Two-electron density-matrix bounds for triplet V₂, (8e, 10o)

The bond length is set to 1.77 Å. H is the Coulomb Hamiltonian of 8 electrons in the 10 natural orbitals of a ³B₁g CASSCF/def2-SVP solution, with 19 inner orbitals (6 ag, 2 b₂g, 2 b₃g, 5 b₁u, 2 b₂u, 2 b₃u) kept full. This finite model is defined by its integrals in double precision, and its lower bounds say nothing about the continuum.

Orbitals (D2h labels; main atomic weights):
1 (b₂u), 2 (b₃u): π; V 3d 98%
3 (ag): σ; V 3d 98%
4 (ag), 5 (b₁g): δ; V 3d 100%
6 (b₁u): σ*; V 3d 95%
7 (b₂g), 8 (b₃g): π*; V 3d 95%
9 (au), 10 (b₁u): δ*; V 3d 99%

The determinant Φ with occupations |2221100000⟩ and unpaired spins up lies at −1885.0300 hartree. E is H's lowest triplet eigenvalue, in millihartree (mEh) from there, and −E will be called the correlation energy. How closely does each positivity condition bound E, and what does it forbid?

Energy bounds are rounded outwards (lower ones down, upper ones up). The gaps and percentages that follow come from the printed numbers, and are rounded down where marked ≥.

⟨H⟩ is linear in the one- and two-electron density matrices (the moments), so its minimum under conditions that every state obeys is a lower bound, here certified in interval arithmetic. The minimizing moments are called the optimum. With annihilators a, occupations n = a†a and their total N, ⟨B†B⟩ ≥ 0 for any linear combination B of monomials aa (D), a†a† (Q) or a†a (G). For aaa (T1) or a†aa (T2), the three-electron terms cancel in ⟨B†B + BB†⟩ ≥ 0. With S_z = S = 1, the sum rules are ⟨X(N↑ − 5)⟩ = ⟨X(N↓ − 3)⟩ = ⟨XS₊⟩ = 0 for X = 1 or a†a. They fix 10 ↑↑, 15 ↑↓ and 3 ↓↓ electron pairs, and 10, 35 and 21 hole pairs. The 1,016 distinct moments fill blocks of these sizes.
operators | Ag | B₁g | B₂g | B₃g | Au | B₁u | B₂u | B₃u
D, Q, ΔS_z = 0 | 14 | 12 | 12 | 12 | 12 | 14 | 12 | 12
D, Q, ΔS_z = ±1 | 2 | 6 | 6 | 6 | 6 | 7 | 6 | 6
G, ΔS_z = 0 | 28 | 24 | 24 | 24 | 24 | 28 | 24 | 24
G, ΔS_z = ±1 | 14 | 12 | 12 | 12 | 12 | 14 | 12 | 12
T1, ΔS_z = ±1/2 | 54 | 57 | 57 | 57 | 57 | 54 | 57 | 57
T1, ΔS_z = ±3/2 | 12 | 16 | 16 | 16 | 16 | 12 | 16 | 16
T2, ΔS_z = ±1/2 | 182 | 181 | 181 | 181 | 181 | 182 | 181 | 181
T2, ΔS_z = ±3/2 | 54 | 57 | 57 | 57 | 57 | 54 | 57 | 57

H couples Φ by V = 193 mEh to a function with occupations |2220000011⟩ that lies Δ = 206 above it, so those two alone reach about Δ/2 − √(V² + Δ²/4) = −116. Full CI (2,610 ³B₁g functions) gives a state Ψ with the leading weights |2221100000⟩ 0.726, |2220000011⟩ 0.041, |2111111000⟩ 0.019, |1211110100⟩ 0.019, |2201120000⟩ 0.016, |1121101100⟩ 0.012 and occupations 1.851, 1.851, 1.837, 0.900, 0.900, 0.152, 0.133, 0.133, 0.122, 0.122. Another triplet lies only about 29 mEh higher, so an optimum may resemble a mixture of states more than Ψ. Ψ proves E ≤ −443.98 and is numerically exact, so a lower bound's gap to that is its own slack. Among cheaper upper bounds, CISD (164 functions) gives −331, CISDT (391 functions) gives −332 and CISDTQ (1,665 functions) gives −420, with excitations counted by orbital occupations.

In the ladder, Pauli caps each spin orbital at one electron. An eigenvalue is the least value of a condition's mean square over B with coefficients of norm 1, and the last column has those below −10⁻⁵ of the next two conditions, at each optimum.
conditions | E ≥ | gap | gap over −E | seconds | eigenvalues
D | −4337 | 3893.02 | 877% | 0.4 | Q −1.4, G −4.4
D+Pauli | −4336 | 3892.02 | 877% | 0.3 | Q −0.89, G −4.2
DQ | −4265 | 3821.02 | 861% | 0.4 | G −2.9, T1 −0.50
DG | −494.3 | 50.32 | 11% | 0.6 | Q −0.057, T1 −0.071
DQG | −493.3 | 49.32 | 11% | 0.6 | T1 −0.052, T2 −0.064
DQG+T1 | −482.7 | 38.72 | 8.7% | 1.3 | T2 −0.029
DQG+T2 | −453.40 | 9.42 | 2.1% | 12 | T1 −0.0021
DQG+T1+T2 | −453.39 | 9.41 | 2.1% | 14 | –

The D+Pauli optimum violates Q, for example on orbitals 3 [σ] and 6 [σ*]. For B = a†₃↑a†₆↑, B†B = (1−n₃↑)(1−n₆↑) = 1 − n₃↑ − n₆↑ + n₃↑n₆↑ has the mean 0.009 in Ψ, but −0.888 in that optimum. In all, Q closes 1.8% of the D+Pauli gap. Imposing this inequality alone gains next to nothing. All of Q on these 2 orbitals gains next to nothing.

The DQ optimum violates G, for example on orbitals 2 [π] and 7 [π*]. For B = a†₂↑a₇↑, B†B = (1−n₂↑)n₇↑ = n₇↑ − n₂↑n₇↑ has the mean 0.057 in Ψ, but −0.739 in that optimum. In all, G closes 99% of the DQ gap. Imposing this inequality alone gains next to nothing. All of G on these 2 orbitals gains next to nothing.

The DG optimum violates Q, for example on orbitals 1, 2 [π] and 7 [π*]. Take B₁ = a†₇↑a†₇↓, B₂ = a†₁↑a†₁↓ and B₃ = a†₂↑a†₂↓.
rounded mean of | Ψ | DG
B₁†B₁ = (1−n₇↑)(1−n₇↓) = 1 − n₇↑ − n₇↓ + n₇↑n₇↓ | 0.894 | 0.882
B₂†B₂ = (1−n₁↑)(1−n₁↓) = 1 − n₁↑ − n₁↓ + n₁↑n₁↓ | 0.029 | 0.034
B₃†B₃ = (1−n₂↑)(1−n₂↓) = 1 − n₂↑ − n₂↓ + n₂↑n₂↓ | 0.029 | 0.034
B₁†B₂ = a₇↓a₇↑a†₁↑a†₁↓ = a†₁↑a†₁↓a₇↓a₇↑ | −0.015 | −0.023
B₁†B₃ = a₇↓a₇↑a†₂↑a†₂↓ = a†₂↑a†₂↓a₇↓a₇↑ | −0.134 | −0.171
B₂†B₃ = a₁↓a₁↑a†₂↑a†₂↓ = a†₂↑a†₂↓a₁↓a₁↑ | 0.006 | −0.023
For B = B₁ + 2B₂ + 4B₃, the last column gives ⟨B†B⟩ = 0.882 + 4×0.034 + 16×0.034 − 4×0.023 − 8×0.171 − 16×0.023 = −0.266, against 0.438 in Ψ. In all, Q closes 2.0% of the DG gap. Imposing this 3×3 block alone gains next to nothing. All of Q on these 3 orbitals gains next to nothing.

The DQG optimum violates T1, for example on orbitals 3 [σ] and 6 [σ*]. For B = a₆↑a₃↓a₃↑ (braces are anticommutators), {B†, B} = n₃↑n₃↓n₆↑ + (1−n₃↑)(1−n₃↓)(1−n₆↑) = 1 − n₃↑ − n₃↓ − n₆↑ + n₃↑n₃↓ + n₃↑n₆↑ + n₃↓n₆↑ has the mean 0.006 in Ψ, but −0.031 in that optimum. In all, T1 closes 21% of the DQG gap. Imposing this inequality alone gives E ≥ −493.0, or 2.8% of the gain from T1. All of T1 on these 2 orbitals gives E ≥ −493.0, or 2.8% of that gain.

The DQG optimum violates T2, for example on orbitals 1 [π], 3 [σ], 6 [σ*] and 8 [π*]. Take B₁ = a†₁↑a₃↓a₃↑ and B₂ = a†₈↑a₆↑a₃↓.
rounded mean of | Ψ | DQG
{B₁†, B₁} = (1−n₁↑)n₃↑n₃↓ + n₁↑(1−n₃↑)(1−n₃↓) = n₁↑ − n₁↑n₃↑ − n₁↑n₃↓ + n₃↑n₃↓ | 0.064 | 0.060
{B₂†, B₂} = n₃↓n₆↑(1−n₈↑) + (1−n₃↓)(1−n₆↑)n₈↑ | 0.038 | 0.028
{B₁†, B₂} = −[n₃↓ + (1−n₃↓)]a†₃↑a†₈↑a₆↑a₁↑ = −a†₃↑a†₈↑a₆↑a₁↑ | −0.043 | −0.064
In the last column the cross term's size exceeds the Cauchy–Schwarz limit √(0.060×0.028) = 0.041. For B = B₁ + B₂, ⟨B†B + BB†⟩ = 0.060 + 0.028 − 2×0.064 = −0.040, against 0.016 in Ψ. In all, T2 closes 81% of the DQG gap. Imposing this 2×2 block alone gives E ≥ −493.1, or 0.5% of the gain from T2. All of T2 on these 4 orbitals gives E ≥ −492.8, or 1.3% of that gain.

The DQG+T1 optimum violates T2, for example on orbitals 3 [σ], 4, 5 [δ], 6 [σ*] and 9, 10 [δ*]. Take B₁ = a†₁₀↓a₄↑a₃↑, B₂ = a†₉↓a₅↑a₃↑, B₃ = a†₄↓a₁₀↑a₃↑ and B₄ = a†₃↓a₆↑a₃↑.
rounded mean of | Ψ | DQG+T1
{B₁†, B₁} = n₃↑n₄↑(1−n₁₀↓) + (1−n₃↑)(1−n₄↑)n₁₀↓ = n₁₀↓ + n₃↑n₄↑ − n₃↑n₁₀↓ − n₄↑n₁₀↓ | 0.8264 | 0.7677
{B₂†, B₂} = n₃↑n₅↑(1−n₉↓) + (1−n₃↑)(1−n₅↑)n₉↓ | 0.8264 | 0.7677
{B₃†, B₃} = n₃↑(1−n₄↓)n₁₀↑ + (1−n₃↑)n₄↓(1−n₁₀↑) | 0.0872 | 0.1289
{B₄†, B₄} = n₃↑(1−n₃↓)n₆↑ + (1−n₃↑)n₃↓(1−n₆↑) | 0.0160 | 0.0188
{B₁†, B₂} = −[n₃↑ + (1−n₃↑)]a†₄↑a†₉↓a₁₀↓a₅↑ = −a†₄↑a†₉↓a₁₀↓a₅↑ | 0.0083 | 0.0182
{B₁†, B₃} = −[n₃↑ + (1−n₃↑)]a†₄↑a†₄↓a₁₀↓a₁₀↑ = −a†₄↑a†₄↓a₁₀↓a₁₀↑ | 0.0027 | 0.0356
{B₁†, B₄} = [n₃↑ + (1−n₃↑)]a†₃↓a†₄↑a₁₀↓a₆↑ = a†₃↓a†₄↑a₁₀↓a₆↑ | 0.0543 | 0.0848
{B₂†, B₃} = −[n₃↑ + (1−n₃↑)]a†₄↓a†₅↑a₁₀↑a₉↓ = −a†₄↓a†₅↑a₁₀↑a₉↓ | 0.0010 | 0.0092
{B₂†, B₄} = [n₃↑ + (1−n₃↑)]a†₃↓a†₅↑a₉↓a₆↑ = a†₃↓a†₅↑a₉↓a₆↑ | 0.0543 | 0.0848
{B₃†, B₄} = −[n₃↑ + (1−n₃↑)]a†₃↓a†₁₀↑a₆↑a₄↓ = −a†₃↓a†₁₀↑a₆↑a₄↓ | 0.0093 | 0.0268
For B = B₁ + B₂ + B₃ − 8B₄, the last column gives ⟨B†B + BB†⟩ = 0.7677 + 0.7677 + 0.1289 + 64×0.0188 + 2×0.0182 + 2×0.0356 − 16×0.0848 + 2×0.0092 − 16×0.0848 − 16×0.0268 = −0.1489, against 0.9016 in Ψ. In all, T2 closes 76% of the DQG+T1 gap. Imposing this 4×4 block alone gains next to nothing. All of T2 on these 6 orbitals gives E ≥ −482.2, or 1.7% of the gain from T2.

The optima's moments, here and above, are uncertified. In this selection, n with no arrow counts both spins, and S is an orbital's spin.
rounded mean of | Ψ | DQG+T1+T2 | DQG+T1 | DQG | DQ
n₁, n₂ | 1.851 | 1.823 | 1.749 | 1.727 | 0.550
n₃ | 1.837 | 1.791 | 1.743 | 1.613 | 0.961
n₄, n₅ | 0.900 | 0.913 | 0.938 | 1.003 | 0.981
n₆ | 0.152 | 0.165 | 0.175 | 0.172 | 0.909
n₇, n₈ | 0.133 | 0.147 | 0.158 | 0.159 | 0.534
n₉, n₁₀ | 0.122 | 0.139 | 0.197 | 0.218 | 1.000
a†₆↑a†₆↓a₃↓a₃↑ | −0.154 | −0.156 | −0.183 | −0.167 | 0.000
a†₈↑a†₈↓a₁↓a₁↑ | −0.134 | −0.141 | −0.165 | −0.166 | −0.001
a†₉↑a†₉↓a₃↓a₃↑ | −0.034 | −0.036 | −0.037 | −0.044 | 0.000
S₄·S₅ | 0.208 | 0.196 | 0.169 | 0.133 | 0.002
S₃·S₆ | −0.046 | −0.040 | −0.040 | −0.024 | 0.021

So −453.39 ≤ E ≤ −443.98. CISD provably holds at least 331/493.3 ≥ 67.0% of the correlation energy by DQG, and 331/453.39 ≥ 73.0% by DQG+T1+T2.